Pair creation of bosons on a graph of six sites and six bonds

The a are boson annihilation operators. Enclose the lowest eigenvalue E₀ of
  (a) H = 7a₁†a₁ + 7a₂†a₂ + 7a₃†a₃ + 7a₄†a₄ + 7a₅†a₅ + 7a₆†a₆ + (a₁a₂ + a₂a₃ + a₂a₄ + a₃a₅ + a₄a₅ + a₅a₆ + h.c.)
  (b) H = 7a₁†a₁ + 6a₂†a₂ + 6a₃†a₃ + 6a₄†a₄ + 6a₅†a₅ + 7a₆†a₆ + (4a₁a₂ + a₂a₃ + a₂a₄ + a₃a₅ + a₄a₅ + 4a₅a₆ + h.c.)
  (c) H = 7a₁†a₁ + 7a₂†a₂ + 7a₃†a₃ + 7a₄†a₄ + 7a₅†a₅ + 7a₆†a₆ + (3a₁a₂ + a₂a₃ + a₂a₄ + a₃a₅ + a₄a₅ + 3a₅a₆ + h.c.)

Bounds are rounded outwards (lower ones down, upper ones up). Percentages come from the rounded numbers as printed.

(a) Write |A|² for A†A, and share each pair term between the squares of its two sites:
  |12a₁ + a₂†|² = 1 + 144a₁†a₁ + a₂†a₂ + (12a₁a₂ + h.c.)
  |a₁† + 12a₂ + a₃† + a₄†|² = 3 + a₁†a₁ + 144a₂†a₂ + a₃†a₃ + a₄†a₄ + (12a₁a₂ + a₃†a₁ + a₄†a₁ + 12a₂a₃ + 12a₂a₄ + a₄†a₃ + h.c.)
  |a₂† + 12a₃ + a₅†|² = 2 + a₂†a₂ + 144a₃†a₃ + a₅†a₅ + (12a₂a₃ + a₅†a₂ + 12a₃a₅ + h.c.)
  |a₂† + 12a₄ + a₅†|² = 2 + a₂†a₂ + 144a₄†a₄ + a₅†a₅ + (12a₂a₄ + a₅†a₂ + 12a₄a₅ + h.c.)
  |a₃† + a₄† + 12a₅ + a₆†|² = 3 + a₃†a₃ + a₄†a₄ + 144a₅†a₅ + a₆†a₆ + (a₄†a₃ + 12a₃a₅ + a₆†a₃ + 12a₄a₅ + a₆†a₄ + 12a₅a₆ + h.c.)
  |a₅† + 12a₆|² = 1 + a₅†a₅ + 144a₆†a₆ + (12a₅a₆ + h.c.)
Subtracting these from H with weights 1/24, 1/24, 1/24, 1/24, 1/24, 1/24 leaves R, where
  24R = −12 + 23a₁†a₁ + 21a₂†a₂ + 22a₃†a₃ + 22a₄†a₄ + 21a₅†a₅ + 23a₆†a₆ − (a₃†a₁ + a₄†a₁ + 2a₅†a₂ + 2a₄†a₃ + a₆†a₃ + a₆†a₄ + h.c.).
Its quadratic part is diagonally dominant, hence nonnegative, so E₀ ≥ −1/2 = −0.5.

For an upper bound, take (14 − a₁†a₂† − a₂†a₃† − a₂†a₄† − a₃†a₅† − a₄†a₅† − a₅†a₆†)|0⟩. With amplitudes v₀ and vᵢⱼ, pair couplings g and frequencies ω, the energy is 2v₀Σ gᵢⱼvᵢⱼ + Σ (ωᵢ + ωⱼ)vᵢⱼ² over the squared norm. So ⟨H⟩ = [28·(−6) + 14 + 14 + 14 + 14 + 14 + 14]/202 = −42/101 ≤ −0.4158.

Hence −0.5 ≤ E₀ ≤ −0.4158, a gap of 20% of the trial energy's depth below the vacuum (at 0). Numerically (uncertified) E₀ ≈ −0.4385, so the lower bound has 73% of the slack.

(b) Take
  |3a₁ + a₂†|² = 1 + 9a₁†a₁ + a₂†a₂ + (3a₁a₂ + h.c.)
  |4a₁† + 10a₂ + a₃† + a₄†|² = 18 + 16a₁†a₁ + 100a₂†a₂ + a₃†a₃ + a₄†a₄ + (40a₁a₂ + 4a₃†a₁ + 4a₄†a₁ + 10a₂a₃ + 10a₂a₄ + a₄†a₃ + h.c.)
  |a₂† + 10a₃ + a₅†|² = 2 + a₂†a₂ + 100a₃†a₃ + a₅†a₅ + (10a₂a₃ + a₅†a₂ + 10a₃a₅ + h.c.)
  |a₂† + 10a₄ + a₅†|² = 2 + a₂†a₂ + 100a₄†a₄ + a₅†a₅ + (10a₂a₄ + a₅†a₂ + 10a₄a₅ + h.c.)
  |a₃† + a₄† + 10a₅ + 4a₆†|² = 18 + a₃†a₃ + a₄†a₄ + 100a₅†a₅ + 16a₆†a₆ + (a₄†a₃ + 10a₃a₅ + 4a₆†a₃ + 10a₄a₅ + 4a₆†a₄ + 40a₅a₆ + h.c.)
  |a₅† + 3a₆|² = 1 + a₅†a₅ + 9a₆†a₆ + (3a₅a₆ + h.c.)
Subtracting these from H with weights 2/3, 1/20, 1/20, 1/20, 1/20, 2/3 leaves R, where
  30R = −100 + 6a₁†a₁ + 7a₂†a₂ + 27a₃†a₃ + 27a₄†a₄ + 7a₅†a₅ + 6a₆†a₆ − (6a₃†a₁ + 6a₄†a₁ + 3a₅†a₂ + 3a₄†a₃ + 6a₆†a₃ + 6a₆†a₄ + h.c.).
The quadratic part of 30R is (1/7)|7a₂ − 3a₅|² + (40/7)|a₅|² + 6|a₁ − a₃ − a₄|² + 6|−a₃ − a₄ + a₆|² + 15|a₃ − a₄|², so E₀ ≥ −10/3 ≥ −3.3334.

For an upper bound, take (15 − 4a₁†a₂† − a₂†a₃† − a₂†a₄† − a₃†a₅† − a₄†a₅† − 4a₅†a₆†)|0⟩. So ⟨H⟩ = [30·(−36) + 13·16 + 12 + 12 + 12 + 12 + 13·16]/261 = −616/261 ≤ −2.3601.

Hence −3.3334 ≤ E₀ ≤ −2.3601, a gap of 41% of the trial energy's depth below the vacuum (at 0). Numerically E₀ ≈ −3.2014, so the upper bound has 86% of the slack.

(c) Take
  |4a₁ + a₂†|² = 1 + 16a₁†a₁ + a₂†a₂ + (4a₁a₂ + h.c.)
  |3a₁† + 12a₂ + a₃† + a₄†|² = 11 + 9a₁†a₁ + 144a₂†a₂ + a₃†a₃ + a₄†a₄ + (36a₁a₂ + 3a₃†a₁ + 3a₄†a₁ + 12a₂a₃ + 12a₂a₄ + a₄†a₃ + h.c.)
  |a₂† + 12a₃ + a₅†|² = 2 + a₂†a₂ + 144a₃†a₃ + a₅†a₅ + (12a₂a₃ + a₅†a₂ + 12a₃a₅ + h.c.)
  |a₂† + 12a₄ + a₅†|² = 2 + a₂†a₂ + 144a₄†a₄ + a₅†a₅ + (12a₂a₄ + a₅†a₂ + 12a₄a₅ + h.c.)
  |a₃† + a₄† + 12a₅ + 3a₆†|² = 11 + a₃†a₃ + a₄†a₄ + 144a₅†a₅ + 9a₆†a₆ + (a₄†a₃ + 12a₃a₅ + 3a₆†a₃ + 12a₄a₅ + 3a₆†a₄ + 36a₅a₆ + h.c.)
  |a₅† + 4a₆|² = 1 + a₅†a₅ + 16a₆†a₆ + (4a₅a₆ + h.c.)
Subtracting these from H with weights 3/8, 1/24, 1/24, 1/24, 1/24, 3/8 leaves R, where
  24R = −44 + 15a₁†a₁ + 13a₂†a₂ + 22a₃†a₃ + 22a₄†a₄ + 13a₅†a₅ + 15a₆†a₆ − (3a₃†a₁ + 3a₄†a₁ + 2a₅†a₂ + 2a₄†a₃ + 3a₆†a₃ + 3a₆†a₄ + h.c.).
Its quadratic part is diagonally dominant, hence nonnegative, so E₀ ≥ −11/6 ≥ −1.8334.

For an upper bound, take (15 − 3a₁†a₂† − a₂†a₃† − a₂†a₄† − a₃†a₅† − a₄†a₅† − 3a₅†a₆†)|0⟩. So ⟨H⟩ = [30·(−22) + 14·9 + 14 + 14 + 14 + 14 + 14·9]/247 = −352/247 ≤ −1.4251.

Hence −1.8334 ≤ E₀ ≤ −1.4251, a gap of 29% of the trial energy's depth below the vacuum (at 0). Numerically E₀ ≈ −1.6754, so the upper bound has 61% of the slack.